The order of the levels of the Hellmann pseudopotential

In the continuum in three dimensions, H = −½∇² + V(r) in atomic units, with V(r) = −1/r + 5e^(−2r)/r. A level's label starts with its number of radial nodes plus ℓ + 1. In what order do the lowest levels come, and how short a proof does each step have?

Bounds are rounded outwards (lower ones down, upper ones up), and each staircase's heights away from the curve that it bounds, sometimes with an extra margin. Gaps between levels come from the printed numbers.

At a fixed energy ε, w = √r times the radial function obeys w″ = Qw in the variable ln r, with Q = (ℓ + ½)² + 2r²(V − ε). By Sturm's theorem its zeros count the sector's levels below ε, and raising Q can only remove zeros. So a staircase above Q can prove that one level is below ε, and a staircase below Q that the next is above. The table lists consecutive levels from a validated integration, with the running number of states, not counting spin. It then gives the gap to the next level, between the middles of their intervals and relative to the lower one's binding energy, a separating ε, and the fewest steps found for the two staircases, with at most 60 each and round radii.

level | E between | states | gap | ε | steps
1s | −0.2188 and −0.2187 | 1 | 47% | −0.15 | 6 + 3
2p | −0.1157 and −0.1156 | 4 | 31% | −0.1 | 10 + 8
2s | −0.07960 and −0.07959 | 5 | 30% | −0.063 | 10 + 5
3d | −0.05544 and −0.05543 | 10 | 5.4% | −0.054 | 36 + 58
3p | −0.05246 and −0.05245 | 13 | 22% | −0.047 | 17 + 17
3s | −0.04070 and −0.04069 | 14 | 23% | −0.034 | 14 + 5
4f | −0.0312493 and −0.0312492 | 21 | 0.22% | – | none found
4d | −0.0311797 and −0.0311796 | 26 | 4.1% | – | none found
4p | −0.02990 and −0.02989 | 29 | – | – | –

Three of these pairs of staircases are written out below. On a step of height ±k², let a be k times its length in ln r. Then y = w′/w becomes k(y + k tanh a)/(k + y tanh a) for +k², and k(y − k tan a)/(k + y tan a) for −k². A finite first step starts w at y = k, and the last step adds a zero if it's entered with y < −k. A wall is an infinitely high step, which starts w at zero or ends the count. Each row gives the radius where a step ends, its height (proved in interval arithmetic), a, the new y and the zeros so far. The proof itself uses unrounded a and y.

For 2p < −0.1, Q = 2.25 − 2r + 0.2r² + 10r e^(−2r), and a staircase above Q must give at least one zero:
r | height | a | y | zeros
1.25 | 3.32 | – | 1.822 | 0
1.8 | 1.09 | 0.3807 | 1.347 | 0
2.3 | −0.2 | 0.1096 | 0.9748 | 0
2.9 | −1.06 | 0.2387 | 0.5887 | 0
3.6 | −1.78 | 0.2885 | 0.1704 | 0
6.4 | −2.33 | 0.8783 | −1.471 | 0
8 | −0.94 | 0.2163 | −2.528 | 0
10 | 2.26 | 0.3355 | −4.475 | 0
14.5 | 15.31 | 1.454 | 38.41 | 1
∞ | wall | – | – | 1

For 2s > −0.1, Q = 0.25 − 2r + 0.2r² + 10r e^(−2r), and a staircase below Q must give at most one zero:
r | height | a | y | zeros
0.84 | 0.24 | – | 0.4899 | 0
1.2 | −0.78 | 0.3150 | 0.1712 | 0
1.65 | −1.9 | 0.4390 | −0.4498 | 0
2.3 | −3.07 | 0.5819 | −1.928 | 0
8 | −4.75 | 2.717 | −0.6730 | 1
10 | −2.96 | 0.3839 | −1.625 | 1
13 | 0.24 | 0.1285 | −2.712 | 1
∞ | 8.04 | – | k ≈ 2.835 | 1

For 2s < −0.063, Q = 0.25 − 2r + 0.126r² + 10r e^(−2r), and a staircase above Q must give at least two zeros:
r | height | a | y | zeros
1 | 1.32 | – | 1.149 | 0
1.45 | −0.27 | 0.1931 | 0.7312 | 0
1.95 | −1.58 | 0.3724 | 0.1957 | 0
2.6 | −2.77 | 0.4788 | −0.6297 | 0
5.4 | −3.95 | 1.453 | 10.41 | 1
10.5 | −6.85 | 1.740 | −1.156 | 1
13 | −4.45 | 0.4505 | −2.962 | 1
16 | 0.51 | 0.1483 | −7.333 | 1
24.5 | 26.89 | 2.209 | 5.969 | 2
∞ | wall | – | – | 2

For 3d > −0.063, Q = 6.25 − 2r + 0.126r² + 10r e^(−2r), and a staircase below Q must give no zeros:
r | height | a | y | zeros
3.1 | 1.32 | – | 1.149 | 0
4.8 | −0.45 | 0.2933 | 0.6237 | 0
14.5 | −1.69 | 1.437 | −1.980 | 0
24.5 | 3.74 | 1.014 | −2.316 | 0
∞ | 32.88 | – | k ≈ 5.734 | 0

For 3s < −0.034, Q = 0.25 − 2r + 0.068r² + 10r e^(−2r), and a staircase above Q must give at least three zeros:
r | height | a | y | zeros
0.84 | 1.4 | – | 1.183 | 0
1.25 | 0.2 | 0.1778 | 0.8611 | 0
1.6 | −1.1 | 0.2589 | 0.4791 | 0
2 | −2.1 | 0.3234 | −0.005865 | 0
2.65 | −3.1 | 0.4955 | −0.9591 | 0
5.6 | −4.4 | 1.569 | 4.604 | 1
7.3 | −8.8 | 0.7864 | 0.6384 | 1
9.4 | −10.7 | 0.8270 | −2.407 | 1
20 | −12.5 | 2.669 | −0.4460 | 2
23 | −9.7 | 0.4353 | −2.029 | 2
26.5 | −4.9 | 0.3136 | −3.909 | 2
32 | 5.9 | 0.4581 | −9.244 | 2
45 | 48 | 2.362 | 7.844 | 3
∞ | wall | – | – | 3

For 4f > −0.034, Q = 12.25 − 2r + 0.068r² + 10r e^(−2r), and a staircase below Q must give no zeros:
r | height | a | y | zeros
6.7 | 1.9 | – | 1.378 | 0
9.6 | −0.69 | 0.2988 | 0.7429 | 0
21.5 | −2.46 | 1.265 | −1.689 | 0
28 | 0.68 | 0.2178 | −2.695 | 0
∞ | 9.56 | – | k ≈ 3.092 | 0